A lower bound from overlapping impurity models for a C₂₄H₁₄ dianion with two pentagons and four hexagons in the Hubbard model

The neutral parent is C₂₄H₁₄, with the SMILES C1=C2C=CC3=C4C5=CC=CC=C5C=C4C=CC3=C2C2=CC=CC=C12. Its 24 carbons, numbered in that order, have one π orbital each, and the 29 bonds are 1–2–…–24, 1–24, 2–18, 5–17, 6–14, 7–12 and 19–24. The Hamiltonian is H = −Σ tᵢⱼhᵢⱼ + U Σ nᵢ↑nᵢ↓, where hᵢⱼ = Σσ (c†ᵢσ cⱼσ + h.c.) hops along a bond. The hopping tᵢⱼ is 0.9 on 2–18, 5–17 and 6–14, and 1 on the other bonds, with U = 1.

We bound E₀, the lowest energy of this finite lattice model with 26 π electrons, by writing H as small impurity models plus free electrons.

Bounds are rounded outwards (lower ones down, upper ones up). Gaps and their percentages come from the printed numbers.

The Hückel levels are −2.546, −2.378, −1.991, −1.723, −1.473, −1.458, −1.197, −1.189, −0.986, −0.823, −0.443, −0.363, −0.080, 0.643, 0.921, 0.984, 1.191, 1.253, 1.453, 1.469, 1.940, 2.157, 2.217 and 2.418, so 26 free electrons close a shell below a gap of 0.723. The best determinant found gives −26.228 and a matrix-product state of bond dimension 320 gives E₀ ≤ −26.588. The difference, 0.360, serves as the correlation energy.

Let P be the spin-summed density matrix of free electrons at a temperature τ. For τ = 0.3, the best of seven tried for single atoms, the chemical potential is 0.26 and the occupations, each rounded from its full value, are over 1.99 (×4), 1.99 (×2), 1.98 (×2), 1.97, 1.95, 1.82, 1.77, 1.51, 0.43, 0.20, 0.16, 0.08, 0.07, 0.04, 0.03, 0.01 and under 0.01 (×3). In P, atom i is tied to just one other orbital, its bath fᵢ ∝ Σ Pᵢⱼcⱼ over j ≠ i. Since n↑n↓ = 0.5(n − 1)² + 0.5(n − 1), we take from H, for each atom, the two-orbital piece 0.5(nᵢ − 1)² − vΣσ(c†ᵢσfᵢσ + h.c.) + a(nᵢ − 1) + b(Σσ f†ᵢσfᵢσ − 1), with fᵢ normalized. What remains has no interaction, and the lowest energies of all the parts add up to a lower bound, although the fᵢ overlap. A piece's lowest energy is taken over all electron numbers. Below, fᵢ is row i of 100P, rounded and without its smallest entries, for the first of the equivalent atoms; v, a and b are tuned; and the slack is the piece's mean in the symmetry-averaged trial state less its bound.

atoms | fᵢ ∝ | v | a | b | energy ≥ | slack
1, 13 | 57c₂ + 55c₂₄ − 15c₁₈ − 14c₁₉ − 13c₄ − 11c₂₂ + 8c₂₁ − 7c₂₃ − 6c₃ + 6c₅ + 4c₆ + 4c₁₆ − 3c₁₄ | 0.27 | −0.39 | −0.16 | −0.3635 | 0.032
2, 14 | 57c₁ + 53c₃ + 46c₁₈ − 16c₅ − 11c₁₉ − 10c₂₃ − 10c₂₄ − 8c₂₀ − 7c₁₆ + 7c₂₁ − 6c₄ + 6c₂₂ + 5c₁₄ + 4c₆ + 3c₇ − 3c₁₃ | 0.48 | −0.2 | −0.08 | −0.7464 | 0.020
3, 15 | 66c₄ + 53c₂ − 18c₁₇ − 11c₆ + 9c₁₅ − 9c₂₄ − 6c₁ − 5c₅ + 4c₂₃ + 3c₈ | 0.34 | −0.39 | −0.28 | −0.4786 | 0.032
4, 16 | 66c₃ + 55c₅ − 18c₁₈ − 13c₁ − 9c₇ − 7c₁₄ − 6c₂ − 6c₆ + 6c₂₄ + 5c₁₉ + 4c₁₃ + 4c₂₀ + 3c₈ + 3c₉ − 3c₁₀ + 3c₁₂ − 3c₁₆ − 3c₂₁ − 3c₂₂ + 3c₂₃ | 0.36 | −0.44 | −0.29 | −0.5197 | 0.025
5, 17 | 55c₄ + 51c₆ + 47c₁₇ − 18c₁₅ − 16c₂ − 9c₈ − 7c₁₂ + 6c₁ − 6c₁₉ − 5c₃ + 5c₁₀ + 5c₂₄ − 3c₇ − 3c₁₈ + 3c₂₁ | 0.44 | −0.43 | −0.32 | −0.6686 | 0.023
6, 18 | 51c₅ + 49c₇ + 46c₁₄ − 18c₁₆ − 15c₁₃ − 12c₁₂ − 11c₃ − 10c₉ − 6c₄ + 6c₁₀ − 5c₈ + 4c₁ + 4c₂ − 3c₁₇ | 0.31 | −0.42 | −0.25 | −0.4362 | 0.040
7, 19 | 56c₈ + 49c₆ + 48c₁₂ − 21c₁₀ − 14c₁₃ − 11c₁₄ − 9c₄ − 6c₁₇ − 5c₉ + 5c₁₆ + 3c₂ − 3c₅ + 3c₁₁ | 0.45 | −0.36 | −0.22 | −0.6902 | 0.022
8, 20 | 65c₉ + 56c₇ − 25c₁₁ − 9c₅ − 8c₁₄ − 5c₆ − 5c₁₀ + 4c₁₆ + 3c₃ + 3c₄ | 0.36 | −0.39 | −0.31 | −0.5168 | 0.028
9, 21 | 65c₈ + 61c₁₀ − 20c₁₂ − 10c₆ + 8c₁₃ + 7c₁₄ − 5c₇ − 5c₁₁ + 3c₄ − 3c₁₆ + 3c₁₇ | 0.38 | −0.37 | −0.28 | −0.5528 | 0.020
10, 22 | 66c₁₁ + 61c₉ − 21c₇ − 11c₁₃ + 6c₆ + 6c₁₄ + 5c₅ − 5c₈ − 4c₁₂ − 3c₄ − 3c₁₆ | 0.37 | −0.37 | −0.3 | −0.5328 | 0.024
11, 23 | 66c₁₀ + 54c₁₂ − 25c₈ − 10c₁₄ − 7c₁₃ − 5c₉ + 4c₁₅ + 3c₇ + 3c₁₆ | 0.36 | −0.39 | −0.3 | −0.5149 | 0.024
12, 24 | 55c₁₃ + 54c₁₁ + 48c₇ − 20c₉ − 12c₆ − 10c₁₄ − 9c₁₅ − 7c₅ + 6c₁₆ + 5c₁₇ − 4c₁₀ + 3c₄ | 0.49 | −0.28 | −0.18 | −0.7644 | 0.021

The 24 pieces add up to at least −13.5698. H's one-body matrix less theirs has eigenvalues e = −1.1702, −1.0739, −0.5536, −0.3647, −0.1354, −0.0428, 0.1620, 0.2034, 0.4360, 0.5126, 0.6694, 0.6714, 0.6726, 0.6745, 0.7596, 0.8246, 1.0752, 1.0879, 1.2232, 1.4118, 1.6170, 1.9065, 1.9802 and 2.2527, and the remainder is Σ e(n − 1) over those orbitals, plus (U/2)(26 − 24) = 1. With 26 electrons Σ e(n − 1) is at least −14.827, so E₀ ≥ 1 − 14.827 − 13.5698 = −27.3968. The 24 pieces' slacks add up to 0.622, which is 77% of the 0.8088 between this and the upper bound. The pieces take so much hopping that the gap at the Fermi level shrinks from 0.723 to almost nothing in the remainder.

With P unrounded, τ sets how far the baths reach. A piece can also be a bond with its baths (orthogonalized to it and each other), any one-body terms and tuned shares of U. Each bound is found and verified in about 0.3 s for atoms and 1.9 s for bonds, and gaps are shares of the correlation energy.

τ | neighbours' share of Σ Pᵢⱼ², i ≠ j | E₀ ≥ from 24 atoms | gap | E₀ ≥ from 29 bonds | gap
0.1 | 84% | −27.502 | 254% | −26.921 | 93%
0.2 | 87% | −27.375 | 219% | −26.895 | 85%
0.3 | 90% | −27.325 | 205% | −26.899 | 86%
0.5 | 94% | −27.450 | 239% | −26.972 | 107%
0.7 | 97% | −27.690 | 306% | −27.065 | 133%
1 | 99% | −27.933 | 374% | −27.158 | 158%
2 | 99.8% | −28.184 | 443% | −27.264 | 188%

Without baths, the bounds and gaps are −31.296 (1308%) for atoms, −30.082 (971%) for bonds, −28.659 (575%) for triples and −27.608 (283%) for connected sets of four. At best, −26.895 ≤ E₀ ≤ −26.588. At other U, the best of those temperatures give:

U | best determinant | E₀ ≤ | τ | E₀ ≥ from atoms | gap | τ | E₀ ≥ from bonds | gap
0.5 | −29.761 | −29.850 | 0.1 | −30.089 | 269% | 0.1 | −29.936 | 97%
2 | −19.169 | −20.604 | 0.5 | −22.545 | 135% | 0.5 | −21.444 | 59%
4 | −7.018 | −10.713 | 1 | −14.727 | 109% | 1 | −12.416 | 46%
8 | 6.917 | 3.179 | 2 | −2.810 | 160% | 2 | 0.200 | 80%